Free energy of a spin-1/2 Heisenberg cluster on a 3×3 square grid

Quantum spins a, b, c, d, e, f, g, h, i of size 1/2 have H = ΣJ S·S′ = 2 (a·b + a·d + b·c + c·f + d·g + f·i + g·h + h·i) + b·e + d·e + e·f + e·h. With ħ and Boltzmann's constant 1, bound F = −T ln Z at T = 2.

Bounds are rounded outwards (lower ones down, upper ones up), and the gaps between them come from the printed numbers.

There are 2⁹ = 512 states. With X = S(S + 1) = 3/4, the means mₙ of Hⁿ over them are m₁ = 0, m₂ = ΣJ²XX′/3 = (8×4×(3/4)² + 4×(3/4)²)/3 = 27/4 and, with no triangles, m₃ = −ΣJ³XX′/6 = −(8×8×(3/4)² + 4×(3/4)²)/6 = −51/8. Exact integer traces give the next ones as 3921/32, −5415/16, 463599/128, −2180745/128.

Adding angular momenta, 2 b·(a + c) ≥ −2, 2 d·(a + g) ≥ −2, e·(b + d + f + h) ≥ −3/2, 2 f·(c + i) ≥ −2 and 2 h·(g + i) ≥ −2, so H ≥ −19/2. Parallel spins give the ceiling 5.

Z/512 is the mean over the spectrum of φ(x) = exp(−(1/2)x), whose derivatives alternate in sign. A Gauss, Radau or Lobatto rule replaces the spectrum by a few weighted nodes with the same first K moments. It fixes none, one or both of those two ends as nodes, and the others are the roots of an orthogonal polynomial. By Hermite's remainder it overestimates Z if it has a node at −19/2, and otherwise underestimates it.
K = 2: Radau gives (27/388) φ(−19/2) + (361/388) φ(27/38) ≈ 8.043 + 0.652, so F ≥ −16.803.
   Radau gives (100/127) φ(−27/20) + (27/127) φ(5) ≈ 1.5465 + 0.0175, so F ≤ −13.371.
K = 3: Lobatto gives 0.02945 φ(−19/2) + 0.8182 φ(−96/163) + 0.1523 φ(5) ≈ 3.404 + 1.098 + 0.013, so F ≥ −15.492.
   Gauss, from the roots of 36x² + 34x − 243, gives 0.410586 φ(−3.11286) + 0.58941 φ(2.1684) ≈ 1.9469 + 0.1993, so F ≤ −14.004.
K = 4: Radau, from the roots of 21464x² − 8486x − 124449, gives 0.010792 φ(−19/2) + 0.5139 φ(−2.218) + 0.47535 φ(2.614) ≈ 1.247 + 1.558 + 0.129, so F ≥ −14.630.
   Radau, from the roots of 6616x² + 21384x − 24225, gives 0.24498 φ(−4.121) + 0.67266 φ(0.8886) + 0.082360 φ(5) ≈ 1.923 + 0.431 + 0.007, so F ≤ −14.194.
K = 5: Lobatto, from the roots of 101992x² + 183316x − 459639, gives 0.005483 φ(−19/2) + 0.3415 φ(−3.204) + 0.5897 φ(1.407) + 0.06333 φ(5) ≈ 0.634 + 1.695 + 0.292 + 0.005, so F ≥ −14.408.
   Gauss, from the roots of x³ + 2.53259x² − 15.7609x − 10.7200, gives 0.12179 φ(−5.1770) + 0.57488 φ(−0.63200) + 0.30333 φ(3.2764) ≈ 1.6210 + 0.7885 + 0.0589, so F ≤ −14.283.
K = 6: Radau, from the roots of x³ + 0.59836x² − 14.996x + 0.49475, gives 0.0027881 φ(−19/2) + 0.19845 φ(−4.1983) + 0.5630 φ(0.03304) + 0.2358 φ(3.567) ≈ 0.3223 + 1.6192 + 0.5538 + 0.0396, so F ≥ −14.337.
   Radau, from the roots of x³ + 5.48855x² − 6.20675x − 21.5435, gives 0.066945 φ(−5.9223) + 0.44845 φ(−1.7027) + 0.4411 φ(2.136) + 0.04355 φ(5) ≈ 1.2934 + 1.0506 + 0.1516 + 0.0036, so F ≤ −14.308.

Twenty traces took 0.2 s. Gaps are relative to −T ln 512 − F, which is 1.84 at the last row's midpoint, and K = 11 is skipped.
K | F ≥ | F ≤ | gap
6 | −14.337 | −14.308 | 1.6%
7 | −14.3218 | −14.3157 | 0.33%
8 | −14.3189 | −14.3176 | 0.071%
9 | −14.31816 | −14.31795 | 0.011%
10 | −14.318052 | −14.318018 | 0.0018%
12 | −14.31802830 | −14.31802771 | 3.2×10⁻⁵%
For the lower bound at K = 6, the bond-by-bond floor −15 gives −14.403, and the floor −8.17 from a certified diagonalization gives −14.328.

The susceptibility has χT = tr M²e^(−H/T)/Z, with M = ΣSᶻ. The same rules bound that trace, on the spectrum weighted by M², and it is divided by the opposite bound on Z. The mean of M² over all states is ΣX/3 = 9/4, that of M²H is (2/9)ΣJXX′ = 5/2, and higher powers of H give 261/16, 1061/32, 33513/128, 33125/64. With K = 12:
T | F ≥ | F ≤ | χT ≥ | χT ≤
8 | −50.344 | −50.343 | 1.947 | 1.948
4 | −25.852 | −25.851 | 1.668 | 1.669
2 | −14.319 | −14.318 | 1.204 | 1.205
1 | −9.746 | −9.744 | 0.653 | 0.655
1/2 | −8.64 | −8.55 | 0.26 | 0.42